A sum of squares for seven Pauli strings on three qubits

Each site has a spin ½ with Pauli matrices X, Y, Z, and a string is a product of these. Enclose the lowest eigenvalue E₀ of
  (a) H = X₁X₃ + 2X₁Y₃ − 2X₂X₃ − 3Z₂Z₃ − 2Y₂Z₃ − 2Z₁X₂Y₃ − Y₁Z₂Y₃
  (b) H = −X₁X₃ + X₁Y₃ + X₂X₃ + Z₂Z₃ + Y₂Z₃ − Z₁X₂Y₃ − Y₁Z₂Y₃
  (c) H = 2X₁X₃ + 2X₁Y₃ + 2X₂X₃ + 2Z₂Z₃ + Y₂Z₃ + 2Z₁X₂Y₃ + 2Y₁Z₂Y₃

Bounds are rounded outwards (lower ones down, upper ones up). Unless stated otherwise, percentages come from the rounded numbers as printed.

(a) Giving each term its own lowest eigenvalue, E₀ ≥ −13. The aim is to write the energy as a constant plus squares A†A, whose means cannot be negative. In A†A, two strings with real coefficients leave a cross term only if they commute, and a relative factor i reverses that. Take
  A₁ = 6 + 6X₁Y₃ − 8X₂X₃ − 3Z₂Z₃ + Y₁Z₂Y₃ + 4iZ₁Z₃ + 2X₁Y₂ + 3Z₁Y₂X₃ + 3Y₁Y₂Z₃
    A₁†A₁ = 184 + 54X₁Y₃ − 90X₂X₃ − 36Z₂Z₃ − 36Y₁Z₂Y₃ − 86Z₁X₂Y₃
  A₂ = 11X₂X₃ + 3iX₁X₂Z₃ + 4X₁X₂ − 8Z₂Y₃ + 9Y₂Y₃
    A₂†A₂ = 291 + 66X₁Y₃ + 88X₁X₃ − 176Y₂Z₃ − 198Z₂Z₃
Let W = 2A₁†A₁ + A₂†A₂, and compare it with the energy term by term:
operator | coefficient in W | in 90H
X₁X₃ | 88 | 90
X₁Y₃ | 2·54 + 66 = 174 | 180
X₂X₃ | 2·(−90) = −180 | −180
Z₂Z₃ | 2·(−36) − 198 = −270 | −270
Y₂Z₃ | −176 | −180
Z₁X₂Y₃ | 2·(−86) = −172 | −180
Y₁Z₂Y₃ | 2·(−36) = −72 | −90
1 | 2·184 + 291 = 659 | 0
So 90H = W − 659 + 2X₁X₃ + 6X₁Y₃ − 4Y₂Z₃ − 8Z₁X₂Y₃ − 18Y₁Z₂Y₃. As ⟨W⟩ ≥ 0 and no string's mean exceeds 1 in size, E₀ ≥ (−659 − 2 − 6 − 4 − 8 − 18)/90 = −697/90 ≥ −7.7445.

For an upper bound, take the state (unnormalized, with Z = 1 on ↑):
  7|↑↑↑⟩ + (−1 + 2i)|↑↑↓⟩ + (−1 + 2i)|↑↓↑⟩ + (4 + 5i)|↑↓↓⟩ + (−3 + 3i)|↓↑↑⟩ + (−3 − i)|↓↑↓⟩ + (−3 − 2i)|↓↓↑⟩ + 4i|↓↓↓⟩ on sites 1, 2 and 3, with ⟨X₁X₃⟩ = −52/157, ⟨X₁Y₃⟩ = −42/157, ⟨X₂X₃⟩ = 112/157, ⟨Y₂Z₃⟩ = 108/157, ⟨Z₂Z₃⟩ = 91/157, ⟨Y₁Z₂Y₃⟩ = 120/157, ⟨Z₁X₂Y₃⟩ = 100/157
This gives ⟨H⟩ = −52/157 + 2·(−42/157) − 2·(112/157) − 3·(91/157) − 2·(108/157) − 2·(100/157) − 120/157 = −1169/157 ≤ −7.4458.

Hence −7.7445 ≤ E₀ ≤ −7.4458, a gap of 4.0% of the trial energy's depth below the spectrum's mean (at 0). Numerically (uncertified) E₀ ≈ −7.5123, so the lower bound has 78% of the slack. Of the unrounded lower bound's slack in the ground state, in shares rounded to add up, the squares in turn hold 6%, 22%, and the leftover terms 72%.

(b) Term by term, E₀ ≥ −7. Take
  A₁ = 2X₂X₃ + 5iY₁X₂ − X₁Y₂ − 6Y₂Y₃
    A₁†A₁ = 66 + 24Z₂Z₃ − 60Y₁Z₂Y₃ + 12X₁Y₃
  A₂ = 2 + 8X₁Y₃ + 5iZ₃ + 3iX₁Z₂X₃ + 5iX₁Y₂X₃
    A₂†A₂ = 127 + 32X₁Y₃ − 80X₁X₃ + 48Z₂Z₃ + 80Y₂Z₃
  A₃ = 5Z₂Z₃ + 5iZ₁Z₂ − 8Z₁Y₂X₃ + 2Y₁Y₂Z₃
    A₃†A₃ = 118 − 80Z₁X₂Y₃ + 80X₂X₃ + 32X₁Y₃
Let W = 4A₁†A₁ + 3A₂†A₂ + 3A₃†A₃:
operator | in W | in 240H
X₁X₃ | 3·(−80) = −240 | −240
X₁Y₃ | 4·12 + 3·32 + 3·32 = 240 | 240
X₂X₃ | 3·80 = 240 | 240
Z₂Z₃ | 4·24 + 3·48 = 240 | 240
Y₂Z₃ | 3·80 = 240 | 240
Z₁X₂Y₃ | 3·(−80) = −240 | −240
Y₁Z₂Y₃ | 4·(−60) = −240 | −240
1 | 4·66 + 3·127 + 3·118 = 999 | 0
So 240H = W − 999. As ⟨W⟩ ≥ 0, E₀ ≥ −4.1625.

For an upper bound, take the state:
  2i|↑↑↑⟩ + (−3 + 5i)|↑↑↓⟩ + 6|↑↓↑⟩ + (−1 − i)|↑↓↓⟩ + (−3 + 3i)|↓↑↑⟩ − 2i|↓↑↓⟩ + (2 + i)|↓↓↑⟩ + (4 − i)|↓↓↓⟩ on sites 1, 2 and 3, with ⟨X₁X₃⟩ = 41/60, ⟨X₁Y₃⟩ = −13/60, ⟨X₂X₃⟩ = ⟨Y₂Z₃⟩ = −37/60, ⟨Z₂Z₃⟩ = −19/60, ⟨Y₁Z₂Y₃⟩ = 11/12, ⟨Z₁X₂Y₃⟩ = 3/4
This gives ⟨H⟩ = −41/60 − 13/60 − 37/60 − 19/60 − 37/60 − 3/4 − 11/12 = −247/60 ≤ −4.1166.

Hence −4.1625 ≤ E₀ ≤ −4.1166, a gap of 1.1% of the trial energy's depth below the spectrum's mean (at 0). Numerically E₀ ≈ −4.1496, so the upper bound has 72% of the slack. The squares hold 51%, 2%, 47%.

(c) Term by term, E₀ ≥ −13. Take
  A₁ = 3Z₂Z₃ − iX₁Z₂X₃ − 2Y₂Y₃ + 2Z₁Y₂X₃
    A₁†A₁ = 18 + 6X₁Y₃ + 12X₂X₃ + 12Z₁X₂Y₃
  A₂ = 5 + 2X₁X₃ + X₁Y₃ + 2Z₂Z₃ + Y₂Z₃ + 2Y₁Z₂Y₃
    A₂² = 39 + 20X₁X₃ + 10X₁Y₃ + 20Z₂Z₃ + 10Y₂Z₃ + 20Y₁Z₂Y₃ − 8Z₁Z₂Z₃ + 4Y₁X₂X₃
Let W = 5A₁†A₁ + 3A₂²:
operator | in W | in 30H
X₁X₃ | 3·20 = 60 | 60
X₁Y₃ | 5·6 + 3·10 = 60 | 60
X₂X₃ | 5·12 = 60 | 60
Z₂Z₃ | 3·20 = 60 | 60
Y₂Z₃ | 3·10 = 30 | 30
Z₁X₂Y₃ | 5·12 = 60 | 60
Y₁Z₂Y₃ | 3·20 = 60 | 60
Z₁Z₂Z₃ | 3·(−8) = −24 | 0
Y₁X₂X₃ | 3·4 = 12 | 0
1 | 5·18 + 3·39 = 207 | 0
So 30H = W − 207 + 24Z₁Z₂Z₃ − 12Y₁X₂X₃. Thus E₀ ≥ (−207 − 24 − 12)/30 = −81/10 = −8.1.

For an upper bound, take the state:
  i|↑↑↑⟩ + (−4 − 6i)|↑↑↓⟩ + 7|↑↓↑⟩ + (1 − i)|↑↓↓⟩ + (4 + 3i)|↓↑↑⟩ + 2i|↓↑↓⟩ + (1 − i)|↓↓↑⟩ + (−4 − i)|↓↓↓⟩ on sites 1, 2 and 3, with ⟨X₁X₃⟩ = −29/38, ⟨X₁Y₃⟩ = −1/4, ⟨X₂X₃⟩ = −25/38, ⟨Y₂Z₃⟩ = −8/19, ⟨Z₂Z₃⟩ = −31/76, ⟨Y₁Z₂Y₃⟩ = −33/38, ⟨Z₁X₂Y₃⟩ = −53/76
This gives ⟨H⟩ = 2·(−29/38) + 2·(−1/4) + 2·(−25/38) + 2·(−31/76) − 8/19 + 2·(−53/76) + 2·(−33/38) = −293/38 ≤ −7.7105.

Hence −8.1 ≤ E₀ ≤ −7.7105, a gap of 5.1% of the trial energy's depth below the spectrum's mean (at 0). Numerically E₀ ≈ −7.7746, so the lower bound has 84% of the slack. The squares hold 3%, 3%, and the leftover terms 94%.